Casimir bounds for Fe₈ as a butterfly with four outer sites

Sites 1, 2, 3, 4 are Fe³⁺ (s = 5/2); sites 5, 6, 7, 8 are Fe²⁺ (s = 2). H = Σ J Sᵢ·Sⱼ over 13 bonds (model values, cm⁻¹):
J = 30 on 1–3, 1–4, 2–3, 2–4
J = 20 on 1–2, 1–5, 1–6, 2–7, 2–8
J = 10 on 3–5, 3–7, 4–6, 4–8
Bound E₀, the lowest of its 810,000 energies, by splitting H into solvable pieces.

Bounds are rounded outwards (lower ones down, upper ones up). Gaps, the slack and its shares come from the printed numbers.

If H is a sum of pieces, E₀ is at least the sum of their lowest eigenvalues. S(A) sums the spins on the sites A, so S(A)² = Σ s(s+1) + 2Σ Sᵢ·Sⱼ. Two such spins of sizes a and b, coupled to c (written a ⊗ b → c), have S(A)·S(B) = [c(c+1) − a(a+1) − b(b+1)]/2. Images are under the 4 symmetries generated by (3 4)(5 6)(7 8) and (1 2)(5 7)(6 8).

Minimizing each bond, E₀ ≥ −20×(5/2)×(5/2 + 1) − 4×30×(5/2)×(5/2 + 1) − 4×20×2×(5/2 + 1) − 4×10×2×(5/2 + 1) = −2065. That would need S₁·S(2…6) = −3×8.75 − 2×7 = −40.25, below its minimum −31.25.

A star is a site with some of its neighbours. A linear program shares the couplings among stars:
  10 S₁·S(2…6) ≥ −10×(5/2)×(23/2 + 1) = −312.5; likewise S₂·S(1,3,4,7,8)
  10 S₁·S(3,4,5,6) ≥ −10×(5/2)×(9 + 1) = −250; likewise S₂·S(3,4,7,8)
  10 S₃·S(1,2,5,7) ≥ −10×(5/2)×(9 + 1) = −250; likewise S₄·S(1,2,6,8)
Pairs in several pieces get their full J: 2×10 = 20 on 1–2, 1–5; 3×10 = 30 on 1–3 (and pairs equivalent by symmetry). So E₀ ≥ −2×312.5 − 2×250 − 2×250 = −1625. No weights do better: ⟨Sᵢ·Sⱼ⟩ = −6.25 on 1–2; −6.5 on 1–3, 1–4, 2–3, 2–4; −6 on 1–5, 1–6, 2–7, 2–8, 3–5, 3–7, 4–6, 4–8 obeys all such inequalities at this energy. But it makes S(1,3,5)² = 23.5 + 2×(−6.5 − 2×6) = −13.5, below its minimum 0.

Adding triangles:
  10 S₁·S(3,4,5,6) ≥ −10×(5/2)×(9 + 1) = −250; likewise S₂·S(3,4,7,8)
  5 S(1,2,3)² ≥ 5×(1/2)×(3/2) = 3.75; likewise S(1,2,4)²
  5 S(1,3,5)² ≥ 0; likewise S(1,4,6)², S(2,3,7)² and S(2,4,8)²
Pairs in several pieces get their full J: 2×10 = 20 on 1–2, 1–5; 3×10 = 30 on 1–3 (and pairs equivalent by symmetry). Subtract the squares' s(s+1) terms, 70×8.75 + 20×6 = 732.5. So E₀ ≥ −2×250 + 2×3.75 − 732.5 = −1225. Bicliques such as S(1,2)·S(3,4) gain nothing.

S(A)², S(B)² and S(A)·S(B) commute, so mixed pieces are solvable too, bonded or not:
  6.6 S₁·S(2…6) + 1.1 S(2…6)² is least at 5/2 ⊗ 15/2 → 5: 6.6×(−21.25) + 1.1×63.75 = −70.125 [2 images]
  13.4 S₁·S(3,4,5,6) + 2.1 S(3,4,5,6)² is least at 5/2 ⊗ 7 → 9/2: 13.4×(−20) + 2.1×56 = −150.4 [2 images]
  5.6 S(1,2)·S(3,4) + 3.4 S(1,2)² − 2.8 S(3,4)² is least at 4 ⊗ 5 → 1: 5.6×(−24) + 3.4×20 − 2.8×30 = −150.4
  −3.6 S(3,5)·S(4,6) + 1.5 S(3,5)² + 1.5 S(4,6)² is least at 9/2 ⊗ 9/2 → 9: −3.6×20.25 + 1.5×24.75 + 1.5×24.75 = 1.35 [2 images]
  −1.2 S₅·S(2,4,6) + 0.3 S(2,4,6)² is least at 2 ⊗ 4 → 6: −1.2×8 + 0.3×20 = −3.6 [4 images]
  −1.6 S₅·S(2,4) + 0.8 S(2,4)² is least at 2 ⊗ 2 → 4: −1.6×4 + 0.8×6 = −1.6 [4 images]
  −0.4 S₅·S₆ ≥ −0.4×2×2 = −1.6; likewise S₇·S₈
Pairs in several pieces get their full J: 6.8 + 2×6.6 = 20 on 1–2; 13.4 + 6.6 + 5.6 + 2.2 + 1.6 + 0.6 = 30 on 1–3; 13.4 + 6.6 = 20 on 1–5; 2.2 + 0.6 − 1.2 − 1.6 = 0 on 1–7; 2×4.2 + 2×2.2 − 2×3.6 − 5.6 = 0 on 3–4; 4.2 + 3 + 2.2 + 0.6 = 10 on 3–5; 4.2 + 2.2 − 1.2 − 1.6 − 3.6 = 0 on 3–6; 4.2 + 2.2 − 0.4 − 2×1.2 − 3.6 = 0 on 5–6 (and pairs equivalent by symmetry). Subtract the squares' s(s+1) terms, 31×8.75 + 20×6 = 391.25. So E₀ ≥ −2×70.125 − 2×150.4 − 150.4 + 2×1.35 − 4×3.6 − 4×1.6 − 2×1.6 − 391.25 = −1004.

Any state's mean energy bounds E₀ from above. A collinear state with 3…8 down frustrates 1–2, 3–5, 3–7, 4–6, 4–8 and gives −4×187.5 − 4×100 + 4×50 + 125 = −825. In a coupled state Sᵢ acts as gᵢS(A) (projection theorem), with g = 1 at first. Joining A to B adds the energy K times the product S(A)·S(B), where K = Σ J gᵢgⱼ over the bonds between them:
  Align S(3,4,7,8) to 9: g = 2/9 for s = 2 and 5/18 for s = 5/2, inner bonds 2×10×5 = 100.
  Align S(5,6) to 4: g = 1/2.
  S₂ with S(3,4,7,8), 5/2 ⊗ 9 → 13/2: product (48.75 − 8.75 − 90)/2 = −25, K = 2×30×(5/18) + 2×20×(2/9) = 230/9, energy −5750/9; g scales by (8.75 − 25)/48.75 = −1/3 and 4/3.
  S(2,3,4,7,8) with S(5,6), 13/2 ⊗ 4 → 21/2: product (120.75 − 48.75 − 20)/2 = 26, K = 2×10×(10/27)×(1/2) = 100/27, energy 2600/27; g scales by (48.75 + 26)/120.75 = 13/21 and 8/21.
  S₁ with S(2…8), 5/2 ⊗ 21/2 → 8: product (72 − 8.75 − 120.75)/2 = −28.75, K = 20×(−13/63) + 2×30×(130/567) + 2×20×(4/21) = 3260/189, energy −93725/189.
So E₀ ≤ 100 − 5750/9 + 2600/27 − 93725/189 = −59125/63, with S = 8.

method | certified E₀ | relative gap to −968.99
13 bonds | ≥ −2065.00 | 113%
+ 78 stars | ≥ −1625.00 | 68%
+ 6 triangles | ≥ −1225.00 | 26%
+ 5 bicliques | ≥ −1225.00 | 26%
17 pieces as above | ≥ −1004.00 | 3.6%
best mixed pieces found (<0.1 s) | ≥ −1003.53 | 3.6%
SDP, ⟨O†O⟩ ≥ 0 for O linear in the spins (10 moments, <0.1 s) | ≥ −1181.24 | 22%
SDP, O quadratic (128 moments, <0.1 s) | ≥ −976.54 | 0.78%
collinear | ≤ −825.00 | 15%
coupled | ≤ −938.49 | 3.1%
matrix-product state (80 multiplets kept, S = 6, 2 s) | ≤ −968.99 | 0

Uncertified ⟨Sᵢ·Sⱼ⟩, averaged over images, in the matrix-product state (coupled state in brackets): 3.59 (5.93) on 1–2, −6.38 (−6.77) on 1–3, −5.06 (−5.52) on 1–5, 3.23 (4.91) on 3–5. The last split's slack, −968.99 + 1004 = 35.01, divides among its pieces by how far their means in that state (from unrounded correlations) exceed their minima:
piece | mean | minimum | share with images
−1.6 S₅·S(2,4) + 0.8 S(2,4)² | 0.36 | −1.6 | 22%
5.6 S(1,2)·S(3,4) + 3.4 S(1,2)² − 2.8 S(3,4)² | −142.9 | −150.4 | 21%
13.4 S₁·S(3,4,5,6) + 2.1 S(3,4,5,6)² | −147.14 | −150.4 | 19%
6.6 S₁·S(2…6) + 1.1 S(2…6)² | −67.05 | −70.125 | 18%
−3.6 S(3,5)·S(4,6) + 1.5 S(3,5)² + 1.5 S(4,6)² | 3.4 | 1.35 | 12%
−1.2 S₅·S(2,4,6) + 0.3 S(2,4,6)² | −2.87 | −3.6 | 8%
−0.4 S₅·S₆ | −1.598 | −1.6 | <0.5%